A local energy with a node for a quartic double well

A particle on the line has H = −d²/dx² + V with V = x⁴/2 − x²/2 − x/4 (ħ²/2m = 1). E₀ < E₁ < … are its levels. Bound the excited level E₁.

Bounds are rounded outwards (lower ones down, upper ones up). Gaps and percentages come from the rounded numbers as printed.

Let ξ = P exp(−∫W dx) have one node. States that vanish at ξ's node form a subspace of codimension one, on which Barta's argument works on each side, so E₁ ≥ inf U with U = Hξ/ξ = V + W′ − W² + (2WP′ − P″)/P. W is chosen to cancel the pole, and primes mean d/dx.

Take P = x − 1/6 and W = x − 1/6. Then
  2WP′ − P″ = 2x − 1/3 = 2(x − 1/6)
  V + W′ − W² = x⁴/2 − 3x²/2 + x/12 + 35/36
  U = x⁴/2 − 3x²/2 + x/12 + 107/36
  U − 69/40 = x⁴/2 − 3x²/2 + x/12 + 449/360 = (1/2)(x² − 31/20)² + (1/20)(x + 5/6)² + 9/800 ≥ 0
so E₁ ≥ 69/40 > 1.72.

Upper bound. The eigenvalues of H on any two-dimensional subspace, its Ritz values, lie above E₀ and E₁ in turn. Take φ = e^(−2x²/3) and the orthogonal χ = xφ. Matrix elements are taken as (g, Hh) = ∫(g′h′ + Vgh). Averaging over the normalized φ², x is Gaussian with mean 0 and variance 3/8, so ⟨x⟩ = 0, ⟨x²⟩ = 3/8, ⟨x³⟩ = 0, ⟨x⁴⟩ = 27/64, ⟨x⁵⟩ = 0 and ⟨x⁶⟩ = 405/512. Then
  (φ, Hφ) = ⟨x⁴/2 + 23x²/18 − x/4⟩ = 27/128 + 23/48 = 265/384
  (φ, Hχ) = ⟨x⁵/2 + 23x³/18 − x²/4 − 4x/3⟩ = −3/32
  (χ, Hχ) = ⟨x⁶/2 + 23x⁴/18 − x³/4 − 8x²/3 + 1⟩ = 405/1024 + 69/128 − 1 + 1 = 957/1024
  ‖χ‖² = ⟨x²⟩ = 3/8
The Ritz values solve (E − 265/384)(E − 319/128) = 3/128, so E₀ ≤ 611/384 − √((173/192)² + 3/128) < 0.68 and E₁ ≤ 611/384 + √((173/192)² + 3/128) < 2.51.

So 1.72 ≤ E₁ ≤ 2.51, a gap of 43% of the spacing E₁ − E₀ (1.84). Numerically (uncertified) E₁ ≈ 2.418. On the same scale the lower bound misses it by 38%, and the upper by 5.0%.